The curvature of the energy in N for the spin-1 XXZ model on a star with four arms

The bonds ⟨ij⟩ are 1–2, 1–3, 1–4, 1–5. H = Σ J [SᵢˣSⱼˣ + SᵢʸSⱼʸ + Δ SᵢᶻSⱼᶻ], in the sector whose total Sᶻ is N below its maximum. With E(N) the lowest eigenvalue, is G = E(N + 1) + E(N − 1) − 2E(N) positive?
  (a) N = 5; J = 2; Δ = 1/2
  (b) N = 5; J = 2; Δ = 0

Bounds are rounded outwards (lower ones down, upper ones up). Percentages come from the rounded numbers as printed.

(a) Take N = 4. Turn site 1 by π about z, which reverses the sign of the transverse terms (Marshall). Label each site by its number m of steps down from Sᶻ = 1, and write each coefficient as ψ times the root of the product of the binomial coefficients C(2, m). No off-diagonal element is positive, so by Perron–Frobenius some ground state is nonnegative and has every symmetry. Up to the site permutations (2 3 4 5) and (2 3), the amplitudes (with their weights) are ψ₁ on 22000 (4), ψ₂ on 21100 (24), ψ₃ on 12100 (48), ψ₄ on 11110 (64), ψ₅ on 02200 (6), ψ₆ on 02110 (48), ψ₇ on 01111 (16). The weight w counts the configurations that share an amplitude, times that product. H is symmetric for the squared norm Σ wψ², and ⟨H⟩ = Σ wψ(Hψ)/Σ wψ². On the amplitudes, H acts as
  (Hψ)₁ = −2ψ₁ − 12ψ₃
  (Hψ)₂ = −2ψ₂ − 4ψ₃ − 8ψ₄
  (Hψ)₃ = −ψ₁ − 2ψ₂ − ψ₅ − 4ψ₆
  (Hψ)₄ = −3ψ₂ − 3ψ₆ − 2ψ₇
  (Hψ)₅ = −8ψ₃
  (Hψ)₆ = −4ψ₃ − 4ψ₄
  (Hψ)₇ = −8ψ₄
For any positive ψ, the lowest level is a weighted average of the entry-by-entry ratios Hψ/ψ, as the overlap of ψ with that nonnegative ground state shows. So the least ratio is a lower bound (Barta), while ⟨H⟩ is an upper bound. ψ = (38, 38, 23, 23, 20, 20, 20) gives Hψ = (−352, −352, −214, −214, −184, −184, −184), with ratios of about −9.26, −9.26, −9.30, −9.30, −9.2, −9.2, −9.2. The least gives E(4) ≥ −214/23 ≥ −9.3044, and ⟨H⟩ = (−53504 − 321024 − 236256 − 315008 − 22080 − 176640 − 58880)/(5776 + 34656 + 25392 + 33856 + 2400 + 19200 + 6400) = −1761/190 ≤ −9.2684.

Take N = 5. The amplitudes (with their weights) are ψ₁ on 22100 (24), ψ₂ on 21110 (32), ψ₃ on 12200 (12), ψ₄ on 12110 (96), ψ₅ on 11111 (32), ψ₆ on 02210 (24), ψ₇ on 02111 (32). Now
  (Hψ)₁ = −ψ₁ − 2ψ₃ − 8ψ₄
  (Hψ)₂ = −ψ₂ − 6ψ₄ − 4ψ₅
  (Hψ)₃ = −4ψ₁ − 4ψ₆
  (Hψ)₄ = −2ψ₁ − 2ψ₂ − 2ψ₆ − 2ψ₇
  (Hψ)₅ = −4ψ₂ − 4ψ₇
  (Hψ)₆ = −2ψ₃ − 8ψ₄ − ψ₆
  (Hψ)₇ = −6ψ₄ − 4ψ₅ − ψ₇
ψ = (13, 13, 11, 11, 11, 13, 13) gives Hψ = (−123, −123, −104, −104, −104, −123, −123), with ratios of about −9.46, −9.46, −9.45, −9.45, −9.45, −9.46, −9.46. The least gives E(5) ≥ −123/13 ≥ −9.4616, and ⟨H⟩ = (−38376 − 51168 − 13728 − 109824 − 36608 − 38376 − 51168)/(4056 + 5408 + 1452 + 11616 + 3872 + 4056 + 5408) ≤ −9.4582.

Take N = 6. The amplitudes (with their weights) are ψ₁ on 22200 (6), ψ₂ on 22110 (48), ψ₃ on 21111 (16), ψ₄ on 12210 (48), ψ₅ on 12111 (64), ψ₆ on 02220 (4), ψ₇ on 02211 (24). Now
  (Hψ)₁ = −8ψ₄
  (Hψ)₂ = −4ψ₄ − 4ψ₅
  (Hψ)₃ = −8ψ₅
  (Hψ)₄ = −ψ₁ − 4ψ₂ − ψ₆ − 2ψ₇
  (Hψ)₅ = −3ψ₂ − 2ψ₃ − 3ψ₇
  (Hψ)₆ = −12ψ₄ − 2ψ₆
  (Hψ)₇ = −4ψ₄ − 8ψ₅ − 2ψ₇
ψ = (20, 20, 20, 23, 23, 38, 38) gives Hψ = (−184, −184, −184, −214, −214, −352, −352), with ratios of about −9.2, −9.2, −9.2, −9.30, −9.30, −9.26, −9.26. The least gives E(6) ≥ −214/23 ≥ −9.3044, and ⟨H⟩ = (−22080 − 176640 − 58880 − 236256 − 315008 − 53504 − 321024)/(2400 + 19200 + 6400 + 25392 + 33856 + 5776 + 34656) = −1761/190 ≤ −9.2684.

Hence G ≥ −9.3044 − 9.3044 − 2·(−9.4582) = 0.3076 and G ≤ −9.2684 − 9.2684 − 2·(−9.4616) = 0.3864, a range of 21% of the uncertified numerical value 0.379. So G > 0, and at any chemical potential μ strictly between −0.1538 and 0.1538, E − μN is lower at N = 5 than at 4 or 6.

(b) Take N = 4. Up to the site permutations (2 3 4 5) and (2 3), the amplitudes (with their weights) are ψ₁ on 22000 (4), ψ₂ on 21100 (24), ψ₃ on 12100 (48), ψ₄ on 11110 (64), ψ₅ on 02200 (6), ψ₆ on 02110 (48), ψ₇ on 01111 (16). Now
  (Hψ)₁ = −12ψ₃
  (Hψ)₂ = −4ψ₃ − 8ψ₄
  (Hψ)₃ = −ψ₁ − 2ψ₂ − ψ₅ − 4ψ₆
  (Hψ)₄ = −3ψ₂ − 3ψ₆ − 2ψ₇
  (Hψ)₅ = −8ψ₃
  (Hψ)₆ = −4ψ₃ − 4ψ₄
  (Hψ)₇ = −8ψ₄
ψ = (33, 33, 24, 24, 22, 22, 22) gives Hψ = (−288, −288, −209, −209, −192, −192, −192), with ratios of about −8.73, −8.73, −8.71, −8.71, −8.73, −8.73, −8.73. The least gives E(4) ≥ −96/11 ≥ −8.7273, and ⟨H⟩ = (−38016 − 228096 − 240768 − 321024 − 25344 − 202752 − 67584)/(4356 + 26136 + 27648 + 36864 + 2904 + 23232 + 7744) ≤ −8.7177.

Take N = 5. The amplitudes (with their weights) are ψ₁ on 22100 (24), ψ₂ on 21110 (32), ψ₃ on 12200 (12), ψ₄ on 12110 (96), ψ₅ on 11111 (32), ψ₆ on 02210 (24), ψ₇ on 02111 (32). Now
  (Hψ)₁ = −2ψ₃ − 8ψ₄
  (Hψ)₂ = −6ψ₄ − 4ψ₅
  (Hψ)₃ = −4ψ₁ − 4ψ₆
  (Hψ)₄ = −2ψ₁ − 2ψ₂ − 2ψ₆ − 2ψ₇
  (Hψ)₅ = −4ψ₂ − 4ψ₇
  (Hψ)₆ = −2ψ₃ − 8ψ₄
  (Hψ)₇ = −6ψ₄ − 4ψ₅
ψ = (19, 19, 17, 17, 17, 19, 19) gives Hψ = (−170, −170, −152, −152, −152, −170, −170), with ratios of about −8.95, −8.95, −8.94, −8.94, −8.94, −8.95, −8.95. The least gives E(5) ≥ −170/19 ≥ −8.9474, and ⟨H⟩ = (−77520 − 103360 − 31008 − 248064 − 82688 − 77520 − 103360)/(8664 + 11552 + 3468 + 27744 + 9248 + 8664 + 11552) ≤ −8.9442.

Take N = 6. The amplitudes (with their weights) are ψ₁ on 22200 (6), ψ₂ on 22110 (48), ψ₃ on 21111 (16), ψ₄ on 12210 (48), ψ₅ on 12111 (64), ψ₆ on 02220 (4), ψ₇ on 02211 (24). Now
  (Hψ)₁ = −8ψ₄
  (Hψ)₂ = −4ψ₄ − 4ψ₅
  (Hψ)₃ = −8ψ₅
  (Hψ)₄ = −ψ₁ − 4ψ₂ − ψ₆ − 2ψ₇
  (Hψ)₅ = −3ψ₂ − 2ψ₃ − 3ψ₇
  (Hψ)₆ = −12ψ₄
  (Hψ)₇ = −4ψ₄ − 8ψ₅
ψ = (22, 22, 22, 24, 24, 33, 33) gives Hψ = (−192, −192, −192, −209, −209, −288, −288), with ratios of about −8.73, −8.73, −8.73, −8.71, −8.71, −8.73, −8.73. The least gives E(6) ≥ −96/11 ≥ −8.7273, and ⟨H⟩ = (−25344 − 202752 − 67584 − 240768 − 321024 − 38016 − 228096)/(2904 + 23232 + 7744 + 27648 + 36864 + 4356 + 26136) ≤ −8.7177.

Hence G ≥ −8.7273 − 8.7273 − 2·(−8.9442) = 0.4338 and G ≤ −8.7177 − 8.7177 − 2·(−8.9474) = 0.4594, a range of 5.7% of the numerical value 0.453. So G > 0, and at any chemical potential μ strictly between −0.2169 and 0.2169, E − μN is lower at N = 5 than at 4 or 6.